The Neumann gap of an octomino

· A · ·
B C D E
F G H ·

With ∂ψ/∂n = 0 on the boundary of these 8 unit squares, the continuum −∇² has λ₁ = 0. Bound λ₂. Refine the bounds with high-order elements.

Bounds are rounded outwards (lower ones down, upper ones up). Widths come from the printed bounds.

Let m be the mean of ψ on a square. Over adjacent pairs, Σ(m − m′)² ≤ ∫|∇ψ|², and the variance within the squares is at most ∫|∇ψ|²/π². Adding the variances between and within them gives 1/λ₂ ≤ 1/a + 1/π², where a is the gap of the squares' graph Laplacian.

Dropping FG and GH leaves a tree. Join every pair of squares by its path. By Cauchy–Schwarz, 8/a is at most the largest total length of the paths through one link.

link | smaller side | sizes | each side's summed distances to it | total length
CD | DEH | 3, 5 | 2, 5 | 3×5 + 5×2 + 3×5 = 40
BC | BF | 2, 6 | 1, 7 | 2×6 + 6×1 + 2×7 = 32
BF | F | 1, 7 | 0, 13 | 7 + 13 = 20
DE | E | 1, 7 | 0, 11 | 7 + 11 = 18
DH | H | 1, 7 | 0, 11 | 7 + 11 = 18
AC | A | 1, 7 | 0, 9 | 7 + 9 = 16
CG | G | 1, 7 | 0, 9 | 7 + 9 = 16

So a ≥ 1/5 and λ₂ ≥ 0.196. The full Laplacian has the diagonal (1, 2, 4, 3, 1, 2, 3, 2). With 0.585 taken off it, the pivots are 0.415, 1.42, 0.299, −0.933, 1.49, 0.711, 1.02, 0.046. Only D's is negative, so a > 0.585 and λ₂ ≥ 0.552. From above, try a bilinear ψ with these corner values:

  ·  −5  −6   ·   ·
−11  −7   0  14  19
−11  −7   2  11  20
−11  −7   2   6   ·

Summed from A to H, ∫|∇ψ|² = (142 + 96 + 394 + 820 + 316 + 96 + 486 + 316)/6 = 1333/3, ∫ψ² = (784 + 2964 + 520 + 2044 + 9370 + 2964 + 468 + 1144)/36 = 10129/18 and ∫ψ = 0. Without its mean, ψ gives λ₂ ≤ 0.790. On triangles of diameter h, Crouzeix–Raviart elements with Liu's correction, and conforming linear ones, give these lower and upper bounds:

h | edges | lower | upper | width/upper | time
1 | 55 | 0.627 | 0.788 | 20% | 7 ms
1/2 | 206 | 0.673 | 0.732 | 8.1% | 10 ms
1/4 | 796 | 0.690 | 0.713 | 3.2% | 20 ms
1/8 | 3128 | 0.6973 | 0.7054 | 1.1% | 0.1 s (also bounding λ₃ to λ₆)

The finest mesh also proves λ₃ ≥ ρ = 1.17. For a normalized trial state u of energy Λ < ρ and a field σ with div σ = −Λu and σ·n = 0 on the walls, let η² = ∫|σ − ∇u|². Lehmann–Goerisch gives 1/λ₂ ≤ 1/Λ + ρη²/(Λ²(ρ − Λ)).

degree | triangles | η² | lower | upper Λ | width/upper | time
2 | 32 | 0.014 | 0.677 | 0.712 | 4.9% | 10 ms
3 | 104, graded | 0.00019 | 0.70094 | 0.701423 | 0.069% | 20 ms
4 | 176, graded | 5.5×10⁻⁶ | 0.701274 | 0.7012884 | 0.0021% | 40 ms